Testing the largest local energy for a quartic potential on the line

(a) A particle on the line has H = −d²/dx² + V with V = 9x⁴ + |x|³/2 + 2x² (ħ²/2m = 1). E₀ is its lowest energy among odd states. Writing ψ = xf(|x|) makes f a radial function in 3 dimensions, with ∇²f = f″ + 2f′/x and weight x². Below, x stands for |x|. Let φ > 0 stand for f and have −φ′/φ = W, where W = 4x². Prove or refute the claim E₀ ≤ sup Hφ/φ.
(b) As in (a), with V = 9x⁴ + |x|³/2 + 4x².
(c) As in (a), with V = 9x⁴ + |x|³/2 + 9x² and W = 4x² + x/2.

Bounds are rounded outwards (lower ones down, upper ones up). Gaps and percentages come from the rounded numbers as printed.

(a) The local energy is U = Hφ/φ = V + div W − W², where div W = W′ + 2W/x. Here
  div W = 16x and W² = 16x⁴
  U = −7x⁴ + x³/2 + 2x² + 16x
  12 − U = 7x⁴ − x³/2 − 2x² − 16x + 12 = (x − 7/8)²(7x² + 47x/4 + 589/64) + 4(x − 569/512)² + 895/65536 ≥ 0
so sup U ≤ 12. As φ = e^(−4x³/3) decays, its energy is an average of U, and the claim is true.

The other half of Barta's inequality, E₀ ≥ inf U, holds for any other W too, and needs no decay. With W = kx² + bx + a, U = (9 − k²)x⁴ + (1/2 − 2bk)x³ + (−2ak − b² + 2)x² + (4k − 2ab)x + 3b − a² + 2a/x, and inf U is largest near a = 0.207, b = 1.92 and k = 1.93. For W = 2x² + 37x/20 + 9/40,
  div W = 8x + 111/20 + 9/(20x) and W² = 4x⁴ + 37x³/5 + 1729x²/400 + 333x/400 + 81/1600
  U = 5x⁴ − 69x³/10 − 929x²/400 + 2867x/400 + 8799/1600 + 9/(20x)
  x(U − 10543/1200) = 5x⁵ − 69x⁴/10 − 929x³/400 + 2867x²/400 − 631x/192 + 9/20 = (x − 1/3)²[(x − 4/5)²(5x + 13/30) + 4(x − 621/640)² + 547/512000] + (107/6912)(x − 1/5)² ≥ 0
so E₀ ≥ 10543/1200 > 8.785.

Upper bound. The state f = e^(−a²x²/2) has ⟨xⁿ⁺²⟩/⟨xⁿ⟩ = (n + 3)/(2a²) and ⟨x⟩ = 2/(√π·a), and kinetic energy 3a²/2. So ⟨H⟩ = 3a²/2 + 135/(4a⁴) + 2/(√π·a³) + 3/a², which has a minimum near a = 1.95, and a = 2 gives E₀ ≤ 6 + 135/64 + 1/(4√π) + 3/4 = 567/64 + 1/(4√π) < 9.001.

So 8.785 ≤ E₀ ≤ 9.001, a gap of 2.4% of the height above the bottom of the well. Numerically (uncertified) E₀ ≈ 8.9016. On the same scale the lower bound misses it by 1.3%, and the upper bounds 12.000 and 9.001 by 35% and 1.1%.

(b) Here
  div W = 16x and W² = 16x⁴
  U = −7x⁴ + x³/2 + 4x² + 16x
  109/8 − U = 7x⁴ − x³/2 − 4x² − 16x + 109/8 = x(x − 1)²(7x + 27/2) + 16(x − 59/64)² + 7/256 ≥ 0
so sup U ≤ 109/8 = 13.625. As φ = e^(−4x³/3) decays, its energy is an average of U, and the claim is true.

With W = kx² + bx + a, U = (9 − k²)x⁴ + (1/2 − 2bk)x³ + (−2ak − b² + 4)x² + (4k − 2ab)x + 3b − a² + 2a/x, and inf U is largest near a = 0.185, b = 2.27 and k = 1.80. For W = 9x²/5 + 9x/4 + 1/5,
  div W = 36x/5 + 27/4 + 2/(5x) and W² = 81x⁴/25 + 81x³/10 + 2313x²/400 + 9x/10 + 1/25
  U = 144x⁴/25 − 38x³/5 − 713x²/400 + 63x/10 + 671/100 + 2/(5x)
  x(U − 239/25) = 144x⁵/25 − 38x⁴/5 − 713x³/400 + 63x²/10 − 57x/20 + 2/5 = (x − 4/5)²[(x − 1/3)²(144x/25 + 682/125) + 2561x/24000 + 169/9000] + 293x³/40000 + 197x²/12500 ≥ 0
so E₀ ≥ 239/25 = 9.56.

Upper bound. The state f = e^(−a²x²/2) has ⟨xⁿ⁺²⟩/⟨xⁿ⟩ = (n + 3)/(2a²) and ⟨x⟩ = 2/(√π·a), and kinetic energy 3a²/2. So ⟨H⟩ = 3a²/2 + 135/(4a⁴) + 2/(√π·a³) + 6/a², which has a minimum near a = 2.00, and a = 2 gives E₀ ≤ 6 + 135/64 + 1/(4√π) + 3/2 = 615/64 + 1/(4√π) < 9.751.

So 9.560 ≤ E₀ ≤ 9.751, a gap of 2.0% of the height above the bottom of the well. Numerically (uncertified) E₀ ≈ 9.6877. On the same scale the lower bound misses it by 1.3%, and the upper bounds 13.625 and 9.751 by 41% and 0.65%.

(c) Here
  div W = 16x + 3/2 and W² = 16x⁴ + 4x³ + x²/4
  U = −7x⁴ − 7x³/2 + 35x²/4 + 16x + 3/2
  16 − U = 7x⁴ + 7x³/2 − 35x²/4 − 16x + 29/2 = 7(x² + x/4 − 9/8)² + (105/16)(x − 193/210)² + 41/420 ≥ 0
so sup U ≤ 16. As φ = e^(−4x³/3 − x²/4) decays, its energy is an average of U, and the claim is true.

With W = bx² + ax, U = (9 − b²)x⁴ + (1/2 − 2ab)x³ + (9 − a²)x² + 4bx + 3a, and inf U is largest near a = 3.72 and b = 0.758. For W = 5x²/8 + 15x/4,
  div W = 5x/2 + 45/4 and W² = 25x⁴/64 + 75x³/16 + 225x²/16
  U = 551x⁴/64 − 67x³/16 − 81x²/16 + 5x/2 + 45/4
  U − 133/12 = x(x − 2/3)²(551x/64 + 175/24) + (5/6)(x − 4/9)² + 1/486 ≥ 0
so E₀ ≥ 133/12 > 11.08.

Upper bound. The state f = e^(−a²x²/2) has ⟨xⁿ⁺²⟩/⟨xⁿ⟩ = (n + 3)/(2a²) and ⟨x⟩ = 2/(√π·a), and kinetic energy 3a²/2. So ⟨H⟩ = 3a²/2 + 135/(4a⁴) + 2/(√π·a³) + 27/(2a²), which has a minimum near a = 2.11, and a = 2 gives E₀ ≤ 6 + 135/64 + 1/(4√π) + 27/8 = 735/64 + 1/(4√π) < 11.63.

So 11.08 ≤ E₀ ≤ 11.63, a gap of 4.8% of the height above the bottom of the well. Numerically (uncertified) E₀ ≈ 11.495. On the same scale the lower bound misses it by 3.6%, and the upper bounds 16.00 and 11.63 by 39% and 1.2%.